Choosing operators to bound an observable: 3 electrons in 5 orbitals of LiBe at 2.16 Å

LiBe, with its nuclei 2.16 Å apart along z. We keep 3 electrons in 5 atom-centred combinations of ROHF/cc-pVDZ orbitals of the doublet, and freeze the other 4. They are 1 = s(Li), 2 = s(Be), 3 = sp(Be), 4 = px(Be), 5 = py(Be).

Let a_p and b_p remove an up and a down electron from orbital p, and E_pq = a_p†a_q + b_p†b_q. Then H = Σ h_pq E_pq + ½ Σ (pq|rs) (E_pq E_rs − δ_qr E_ps) is defined by these rounded integrals, with h_pq = h_qp and (pq|rs) = (qp|rs) = (rs|pq). Any others are set to zero. That can drop small repulsion integrals, apart from their mean field, which we add to h. With that and the rounding, this H is only a model of the active space. Energies are in millihartree.
h11 = −529, h22 = −852, h33 = −694, h44 = −721, h55 = −721, h12 = −180, h13 = 13, h23 = −27
(11|11) = 223, (11|22) = 235, (11|33) = 184, (11|44) = 206, (11|55) = 206, (22|22) = 468, (22|33) = 295, (22|44) = 378, (22|55) = 378, (33|33) = 336, (33|44) = 309, (33|55) = 309, (44|44) = 385, (44|55) = 343, (55|55) = 385
(12|12) = 6, (13|13) = 19, (14|14) = 6, (15|15) = 6, (23|23) = 22, (24|24) = 66, (25|25) = 66, (34|34) = 28, (35|35) = 28, (45|45) = 21
(11|12) = 13, (11|13) = −24, (11|23) = −13, (22|12) = 15, (22|13) = −5, (22|23) = −27, (33|12) = 11, (33|13) = 29, (33|23) = 23, (44|12) = 12, (44|13) = 14, (44|23) = 11, (55|12) = 12, (55|13) = 14, (55|23) = 11
(12|13) = −3, (12|23) = −2, (13|23) = 12, (14|24) = 11, (14|34) = 7, (15|25) = 11, (15|35) = 7, (24|34) = 23, (25|35) = 23

E₀ is the lowest energy of this finite-basis H for 3 electrons with total spin 1/2. ⟨H⟩ is linear in the moments γ_pq = ⟨E_pq⟩ and Γ(pq|rs) = ⟨E_pq E_rs⟩ − δ_qr γ_ps, the spin-free one- and two-electron reduced density matrices (RDMs). As H is real, we can take the state to be real, with γ_pq = γ_qp and Γ(pq|rs) = Γ(rs|pq) = Γ(qp|sr). Minimizing ⟨H⟩ over all values of the moments that meet a chosen set of necessary conditions is a semidefinite program, and gives a lower bound (the variational 2-RDM method, or bootstrap).

Our operators are the excitations E_pq, the triplet excitations M_pq = √6 b_p†a_q, the singlet pairs S_pq = b_q a_p + b_p a_q, the triplet pairs T_pq = √6 a_q a_p, the hole pairs S† and T†, and c_p = √2 a_p and c†. The square roots only clear fractions. Averaging a state over all directions of its spin leaves γ and Γ unchanged, so we always do so, for trial states too. Then γ and Γ determine the averages of our operators' products. Normal ordering gives
⟨M_pq†M_rs⟩ = 3δ_pr γ_qs − Γ(qp|rs) − 2Γ(qs|rp)

The N-representability conditions that we impose are:
- Sum rules, two for the number of electrons and one for the total spin: Σ γ_pp = 3, Σ_r Γ(pq|rr) = 2γ_pq and Σ Γ(pq|qp) = 0.
- Box bounds: 0 ≤ γ_pp ≤ 2, 0 ≤ Γ(pp|qq) ≤ 4, and any other γ is within ±1 and Γ within ±2.
- ⟨A†A⟩ ≥ 0 for each single operator A above.
- The square O†O has ⟨O†O⟩ ≥ 0 for every real combination O of the operators in a chosen basis, so that their moment matrix ⟨A†B⟩ is positive semidefinite. It has a block for each type of operator, and the constant 1 counts as type E. Complete blocks give the P (S, T), Q (S†, T†) and G (E, M) conditions.

This H is small enough to diagonalize, so we do that first. To make a trial state, we take the main kets of the exact lowest state, and optimize and round their amplitudes. This trial state, which we don't normalize, gives an upper bound. In its kets, pq creates the singlet pair a_p†b_q† + a_q†b_p†, pp creates a_p†b_p†, and a lone p creates a_p†.
ψ = 50|22 3⟩ + 42|12 3⟩ + 29|11 3⟩ − 14|22 1⟩ − 9|44 3⟩ − 9|55 3⟩ + 7|11 2⟩ + 7|44 1⟩ + 7|55 1⟩ − 6|33 2⟩ − 5|23 1⟩ + 5|44 2⟩ + 5|55 2⟩ − 4|33 1⟩
Its energy is U ≈ −1677.672, and its correlation energy, counted from the determinant of its most occupied natural orbitals, is 22. The orbitals hold 0.77, 1.20, 0.96, 0.04 and 0.04 electrons, each rounded separately. By the gap we mean U minus the lower bound, and by a gain or loss a rise or fall of the lower bound. We also solve with complete blocks beforehand, and use that bound and E₀ to judge our progress and decide when to stop.

We want to bound X = γ11 in the lowest state with this number and spin. It is the number of electrons in orbital 1, and is 0.77 in ψ. That lowest state has ⟨H⟩ ≤ U, so we add that to the conditions, and find the least and the greatest X that they allow. We start from 50 operators, and drop 13 that add little to the energy's bound. That gives this basis:
Block S: all but S45
Block S†: all but S45†
Block T: all but T45

We first find the interval that complete blocks allow, so that we can stop if ours gets nearly as narrow. At each step we look for single operators or groups of up to three that would rule out the solution at either end, and shortlist them by cheap estimates that use ψ. We try each candidate by solving for both ends again, and keep the one that narrows the interval most per operator. Those that we show or work through are picked afterwards: the winner, the best for each end and for the energy, and a sample that favours the better ones. We give each with the lowest eigenvalue that its block would have at each end's solution, and with what it would gain for the energy's own lower bound. The ends are rounded outwards, and their rises and falls follow from the rounded ends. Choices are made before rounding, and ties or very near ties are broken arbitrarily. Gains, losses and computed bounds follow from the rounded gaps, so a very small gain or loss shows as zero. Moments, matrix entries, weights and other diagnostics are each rounded from unrounded values, so they can disagree in the last digits, or show as zero when small. Numbers are computed in floating point unless they are called proved. Proved bounds are also rounded outwards, and the proof rounds U up. By the minimizer we mean the optimal moments, taken near their analytic centre if they aren't unique.

Step 1. Now 0.453 ≤ X ≤ 1.007, and the gap is 15.80. We try 10 candidates, and show 9.
The solution with the least X has Γ(22|22) = 0.91 (0.68 in ψ) and Γ(22|23) = 0.33 (0.13 in ψ; coefficient −54 in ⟨H⟩, counting every term with this moment). For A = M22, B = M12 and C = M32,
⟨A†A⟩ = 3γ22 − 3Γ(22|22) = 1.17
⟨A†B⟩ = −3Γ(12|22) = −1.72, ⟨B†B⟩ = 3γ22 − 2Γ(11|22) − Γ(12|21) = 2.76
⟨A†C⟩ = −3Γ(22|23) = −0.99, ⟨B†C⟩ = −Γ(12|23) − 2Γ(13|22) = −0.31, ⟨C†C⟩ = 3γ22 − 2Γ(22|33) − Γ(23|32) = 2.07
So O = A + 0.6B + 0.5C has ⟨O†O⟩ = −0.56, against 0.38 in ψ.
add | eigenvalue at the least X | at the greatest | rise of the least X | fall of the greatest | gain for the energy
E15, E25, E52 | −0.072 | −0.034 | 0.000 | 0.002 | 0.00
E24, E42 | −0.0053 | 0.015 | 0.000 | 0.000 | 0.00
E25, E35, E52 | −0.057 | 0.0005 | 0.000 | 0.000 | 0.00
E25, E52 | −0.0053 | 0.015 | 0.000 | 0.000 | 0.00
M11, M13, M22 | −0.032 | −0.063 | 0.000 | 0.008 | 0.62
M12, M21, M23 | −0.16 | −0.060 | 0.015 | 0.010 | 1.14
M12, M22 | 0.068 | −0.022 | 0.000 | 0.001 | 0.00
M12, M22, M32 | −0.35 | −0.076 | 0.038 | 0.009 | 2.08
M21, M22, M23 | −0.035 | −0.0092 | 0.002 | 0.001 | 0.05
We keep M12, M22 and M32.

Step 2. Now 0.491 ≤ X ≤ 0.998, and the gap is 13.72. We try 15 candidates, and show 8.
The solution with the least X has γ11 = 0.49 (0.77 in ψ). For A = M21, B = M12 and C = M32,
⟨A†A⟩ = 3γ11 − 2Γ(11|22) − Γ(12|21) = 0.255
⟨A†B⟩ = −3Γ(12|12) = −0.82, ⟨B†B⟩ = 3γ22 − 2Γ(11|22) − Γ(12|21) = 2.77
⟨A†C⟩ = −3Γ(12|32) = −0.36, ⟨B†C⟩ = −Γ(12|23) − 2Γ(13|22) = −0.10, ⟨C†C⟩ = 3γ22 − 2Γ(22|33) − Γ(23|32) = 2.08
So O = A + 0.3B + 0.2C has ⟨O†O⟩ = −0.061, against 0.23 in ψ.
add | at the least | at the greatest | rise | fall | energy
M11 | −0.034 | −0.026 | 0.005 | 0.005 | 0.52
M11, M13, M23 | −0.24 | −0.092 | 0.083 | 0.037 | 5.58
M13, M21, M23 | −0.29 | −0.087 | 0.079 | 0.032 | 4.92
M13, M23, M55 | −0.25 | −0.077 | 0.055 | 0.022 | 3.40
M21 | −0.069 | −0.0045 | 0.005 | 0.001 | 0.04
M21, M23 | −0.17 | −0.048 | 0.033 | 0.014 | 2.08
M31 | −0.0066 | −0.0020 | 0.001 | 0.001 | 0.05
M33 | −0.0082 | −0.0044 | 0.002 | 0.001 | 0.14
We keep M11, M13 and M23.

Step 3. Now 0.574 ≤ X ≤ 0.961, and the gap is 8.14. We try 12 candidates, and show 9.
The solution with the least X has γ11 = 0.57 (0.77 in ψ) and Γ(12|33) = 0.79 (0.89 in ψ; coefficient 22 in ⟨H⟩). For A = M31, B = M32 and C = M33,
⟨A†A⟩ = 3γ11 − 2Γ(11|33) − Γ(13|31) = 1.062
⟨A†B⟩ = 3γ12 − 2Γ(12|33) − Γ(13|32) = 1.348, ⟨B†B⟩ = 3γ22 − 2Γ(22|33) − Γ(23|32) = 1.876
⟨A†C⟩ = 3γ13 − 3Γ(13|33) = −0.268, ⟨B†C⟩ = 3γ23 − 3Γ(23|33) = 0.405, ⟨C†C⟩ = 3γ33 − 3Γ(33|33) = 2.77
So O = A − 0.8B + 0.2C has ⟨O†O⟩ = −0.020, against 0.039 in ψ.
add | at the least | at the greatest | rise | fall | energy
E14, E24, E42 | −0.013 | −0.017 | 0.000 | 0.001 | 0.00
E14, E24, E43 | 0.011 | −0.0075 | 0.000 | 0.000 | 0.00
M21 | −0.055 | −0.033 | 0.011 | 0.007 | 0.64
M21, M44, M55 | −0.078 | −0.060 | 0.025 | 0.026 | 1.96
M31 | −0.00092 | −0.0035 | 0.000 | 0.001 | 0.05
M31, M33 | −0.072 | −0.022 | 0.007 | 0.006 | 0.62
M31, M33, M55 | −0.082 | −0.035 | 0.008 | 0.007 | 0.65
M33 | −0.025 | −0.014 | 0.005 | 0.004 | 0.36
M44 | −0.033 | −0.029 | 0.000 | 0.003 | 0.13
We keep M21, which moves an electron from s(Li) to s(Be) and flips its spin.

Step 4. Now 0.585 ≤ X ≤ 0.954, and the gap is 7.50. We try 8 candidates, and show 6.
The solution with the greatest X has γ22 = 1.05 (1.20 in ψ). For A = M55, B = M12 and C = M22,
⟨A†A⟩ = 3γ55 − 3Γ(55|55) = 0
⟨A†B⟩ = −Γ(12|55) − 2Γ(15|52) = 0.020, ⟨B†B⟩ = 3γ22 − 2Γ(11|22) − Γ(12|21) = 1.32
⟨A†C⟩ = −Γ(22|55) − 2Γ(25|52) = 0.023, ⟨B†C⟩ = −3Γ(12|22) = −1.460, ⟨C†C⟩ = 3γ22 − 3Γ(22|22) = 1.70
So O = A − 0.4B − 0.4C has ⟨O†O⟩ = −0.018, against 0.021 in ψ.
add | at the least | at the greatest | rise | fall | energy
E14, E24, E42 | −0.0014 | −0.017 | 0.000 | 0.001 | 0.00
E14, E24, E43 | 0.022 | −0.0080 | 0.000 | 0.000 | 0.00
E15, E25, E52 | −0.0014 | −0.017 | 0.000 | 0.001 | 0.00
M31 | −0.017 | −0.016 | 0.005 | 0.004 | 0.69
M33 | −0.024 | −0.024 | 0.006 | 0.005 | 0.77
M55 | −0.036 | −0.033 | 0.001 | 0.004 | 0.18
We keep M33, which flips the spin in sp(Be).

Step 5. Now 0.591 ≤ X ≤ 0.949, and the gap is 6.73. We try 6 candidates.
The solution with the greatest X has γ22 = 1.06 (1.20 in ψ) and Γ(14|42) = −0.024 (−0.004 in ψ; coefficient 22 in ⟨H⟩). For A = M44, B = M12 and C = M22,
⟨A†A⟩ = 3γ44 − 3Γ(44|44) = 0
⟨A†B⟩ = −Γ(12|44) − 2Γ(14|42) = 0.024, ⟨B†B⟩ = 3γ22 − 2Γ(11|22) − Γ(12|21) = 1.36
⟨A†C⟩ = −Γ(22|44) − 2Γ(24|42) = 0.025, ⟨B†C⟩ = −3Γ(12|22) = −1.464, ⟨C†C⟩ = 3γ22 − 3Γ(22|22) = 1.71
So O = A − 0.4B − 0.31C has ⟨O†O⟩ = −0.016, against 0.045 in ψ.
add | at the least | at the greatest | rise | fall | energy
E15, E25, E52 | 0.0067 | −0.024 | 0.000 | 0.003 | 0.00
E15, E25, E53 | 0.030 | −0.016 | 0.000 | 0.002 | 0.00
M31 | −0.016 | −0.023 | 0.004 | 0.005 | 0.33
M31, M44, M55 | −0.053 | −0.059 | 0.022 | 0.022 | 1.45
M44 | −0.031 | −0.040 | 0.002 | 0.006 | 0.20
M55 | −0.031 | −0.040 | 0.002 | 0.006 | 0.20
We keep M31, M44 and M55.

We have added 11 operators. We stop here, because our limited search finds no candidate that gains much per operator, though a wider one might. A greedy search for the energy's bound, in which we allow larger groups, would have added the same ones.
basis | least X | greatest X | energy's gap
chosen for X | 0.61 | 0.93 | 5.28
complete | 0.64 | 0.90 | 3.32

For a proof, we bound H + fX from below with our basis, where 1/|f| is about the multiplier of the energy condition at each end. The certificates, rounded to rational numbers and verified in exact arithmetic, prove that in every state with this number and spin:
⟨H⟩ + 69X ≥ −1635.4, so ⟨H⟩ ≤ −1677.6 gives X ≥ 0.61.
⟨H⟩ − 67X ≥ −1739.8, so ⟨H⟩ ≤ −1677.6 gives X ≤ 0.93.
So we have proved 0.61 ≤ X ≤ 0.93 in the lowest state of this H with this number and spin. The exact state from our earlier diagonalization has X ≈ 0.77.